First stop band for sound in a laminate of six layers

Longitudinal waves cross an infinite laminate of period 1, obeying −(p u′)′ = λ w u with λ = (2πν)². Its layers have thicknesses d = 0.45, 0.25, 0.05, 0.05, 0.15 and 0.05, moduli p = 2, 5, 1, 1, 50 and 5, and densities w = 1, 8, 1, 3, 3 and 8. Bound the frequencies ν₁ and ν₂ at the edges of the first gap.

Bounds are rounded outwards (lower ones down, upper ones up). Percentages come from the printed numbers, and those after “at least” are rounded down.

The edges are the two lowest antiperiodic eigenvalues λⱼ = 1/xⱼ, and by Hadamard's theorem the period's transfer matrix has (2 + tr T)/4 = Π(1 − λxⱼ). A layer with r = d/p, m = wd and φ² = λrm multiplies (u, pu′) by [[cos φ, r sin φ/φ], [−λm sin φ/φ, cos φ]]. The running product T is a power series with exact rational coefficients, shown here cut short and rounded:

through layer | r | m | T₁₁ | T₁₂ | T₂₁ | T₂₂
1 | 0.225 | 0.45 | 1 − 0.050625λ + 0.00042715λ² | 0.225 − 0.0037969λ | −0.45λ + 0.0075938λ² | 1 − 0.050625λ + 0.00042715λ²
2 | 0.05 | 2 | 1 − 0.123125λ + 0.0041298λ² | 0.275 − 0.018411λ | −2.45λ + 0.16468λ² | 1 − 0.550625λ + 0.018469λ²
3 | 0.05 | 0.05 | 1 − 0.246875λ + 0.012569λ² | 0.325 − 0.046307λ | −2.5λ + 0.17392λ² | 1 − 0.565625λ + 0.020084λ²
4 | 0.05 | 0.15 | 1 − 0.375625λ + 0.022349λ² | 0.375 − 0.075870λ | −2.65λ + 0.22051λ² | 1 − 0.618125λ + 0.029214λ²
5 | 0.003 | 0.45 | 1 − 0.38425λ + 0.023266λ² | 0.378 − 0.077978λ | −3.1λ + 0.39143λ² | 1 − 0.78755λ + 0.063811λ²
6 | 0.01 | 0.4 | 1 − 0.41725λ + 0.027970λ² | 0.388 − 0.086616λ | −3.5λ + 0.55160λ² | 1 − 0.94075λ + 0.096679λ²

The full, unrounded product has
(2 + tr T)/4 ≈ 1 − 0.3395 λ + 0.03116217 λ² − 0.0009229831 λ³ + 1.362904×10⁻⁵ λ⁴ − 1.209632×10⁻⁷ λ⁵ + …

The xⱼ are the Green's operator's eigenvalues, all positive, and Newton's identities give its traces sₙ = Σ xⱼⁿ:
s₁ = Σr Σm/4 = 0.388×3.5/4 = 0.3395
s₂ ≈ 0.3395 s₁ − 0.03116217 × 2 ≈ 0.05293591
s₃ ≈ 0.3395 s₂ − 0.03116217 s₁ + 0.0009229831 × 3 ≈ 0.01016113
s₄ ≈ 0.3395 s₃ − 0.03116217 s₂ + 0.0009229831 s₁ − 1.362904×10⁻⁵ × 4 ≈ 0.002058942
s₅ ≈ 0.3395 s₄ − 0.03116217 s₃ + 0.0009229831 s₂ − 1.362904×10⁻⁵ s₁ + 1.209632×10⁻⁷ × 5 ≈ 0.0004272047

Since x₁ ≤ s₁, ν₁ ≥ 0.273 (Lyapunov, Krein). The ratio sₙ/sₙ₋₁ bounds x₁ from below, being a weighted mean of the xⱼ. Likewise the roots of (s₃ − xs₂)(s₅ − xs₄) = (s₄ − xs₃)² are Ritz values, and bound x₁ and x₂ from below. From these s₂ to s₅, x² − 0.294824x + 0.0176969 ≈ 0, so x₁ ≥ 0.21092 and x₂ ≥ 0.0839. Each leaves less of s₅ for the other: x₁⁵ + x₂⁵ ≤ s₅, with x₂ ≤ x₁, gives x₁ ≤ 0.21149 and x₂ ≤ 0.0996. The exact traces confirm all four. Without rounding, in terms of ν = 1/(2π√x), and ending at other traces, against a true gap of about 0.1850955 (uncertified, from the roots of 2 + tr T):

last trace | ν₁ | ν₂ | share of the gap proved
1 | ≥ 0.273 | ≥ 0.386 | none
2 | [0.331, 0.404] | ≥ 0.394 | none
3 | [0.341, 0.364] | ≥ 0.417 | 28.6%
4 | [0.3449, 0.3509] | [0.444, 0.767] | 50.3%
5 | [0.34608, 0.34655] | [0.504, 0.550] | 85.1%
6 | [0.346212, 0.346236] | [0.5272, 0.5333] | 97.8%
7 | [0.3462194, 0.3462207] | [0.53081, 0.53155] | 99.7%
8 | [0.3462197, 0.3462199] | [0.531253, 0.531344] | 99.97%
9 | [0.3462198, 0.3462199] | [0.531307, 0.531319] | 99.995%

Nine traces take 34 ms and forbid 0.3462199 < ν < 0.531307, a band 42% as wide as its central frequency. By their upper bounds, the two edges supply at least 62% and 26% of s₁, and 92% and 7.1% of s₃. The travel time is Σ√(rm) ≈ 0.318 + 0.316 + 0.0500 + 0.0866 + 0.0367 + 0.0632, so Bragg's condition gives ν ≈ 0.574, above the gap.